Inner projections for two particles on a sphere, with dipolar repulsion

Two spin-½ fermions on the surface of a sphere in ℝ³ have H = −½(∇₁² + ∇₂²) + V, with V = 5/r³ along the chord r, for unit radius. E is the second level of symmetry ¹S, whose states are functions of r alone.

Bounds are rounded outwards (lower ones down, upper ones up). Gaps come from the printed numbers.

Write the state as f(r) times the free state with orbital momenta 0 and 0. On f, H = K + V, and means ⟨…⟩ have the weight r on [0, 2]. Here Krᵏ = ¼k(k + 2) rᵏ − k² rᵏ⁻², so Kr = −1/r + (3/4)r and Kr² = −4 + 2r². Its levels are 0, 2, 6, 12, … ⟨Krᵏ⟩ = 0 and ⟨r⟩ = 4/3 give ⟨r⁻¹⟩ = 1, ⟨r²⟩ = 2, ⟨r³⟩ = 16/5, ⟨r⁴⟩ = 16/3, ⟨r⁵⟩ = 64/7, ⟨r⁶⟩ = 16 and ⟨r⁷⟩ = 256/9.

Schwarz's inequality gives V ≥ |g⟩⟨g|/⟨g²/V⟩ for any g. Choosing g = (K − ε)f makes this weaker repulsion solvable: it lifts as many of K's levels above ε as the quadratic form G = ⟨fg⟩ + ⟨g²/V⟩ has negative directions. Try f = 1 − (1/2)r², with Kf = 2 − r² and 1/V = r³/5:
⟨f²⟩ = ⟨1 − r² + (1/4)r⁴⟩ = 1 − 2 + 4/3 = 1/3
⟨r³f²⟩ = ⟨r³ − r⁵ + (1/4)r⁷⟩ = 16/5 − 64/7 + 64/9 = 368/315.
So G = (368/1575)(ε − 2)² − (1/3)(ε − 2), negative from 2.000 to 3.427. Hence E ≥ 3.426.

At ε = 5.99, one of two levels must be lifted:
f = 1 − 0.59r − 0.012r²
g = 0.59/r − 5.942 + 3.0916r + 0.04788r²
⟨fg⟩ ≈ ⟨0.59/r − 6.2901 + 6.5903r − 1.70486r² − 0.0653484r³ − 0.00057456r⁴⟩ ≈ −0.5349
⟨g²/V⟩ ≈ ⟨0.06962r − 1.40231r² + 7.79109r³ − 7.33682r⁴ + 1.7978r⁵ + 0.0592103r⁶ + 0.000458499r⁷⟩ ≈ 0.4874.
G ≈ −0.0475 < 0, so E ≥ 5.99. Bazley's projection on 2, 3, 4, 8 and 16 of K's eigenfunctions gives 6.000, 6.116, 6.160, 6.1998 and 6.2013374.

Building f from the first n of 1, r, r², …, with Rayleigh–Ritz in r, r², r³, …, encloses E. Gaps are relative to V's shift of this level, about 4.20.
n | lower | upper | gap | time
3 | 5.99 | 6.68 | 16% | 20 ms
4 | 5.99 | 6.21 | 5.2% | 20 ms
6 | 6.20075 | 6.20159 | 0.020% | 30 ms
8 | 6.201325 | 6.201388 | 0.0015% | 40 ms
12 | 6.20133803 | 6.20133904 | 2.4×10⁻⁵% | 70 ms
16 | 6.201338587 | 6.201338614 | 6.4×10⁻⁷% | 0.12 s
So 6.201338587 ≤ E ≤ 6.201338614.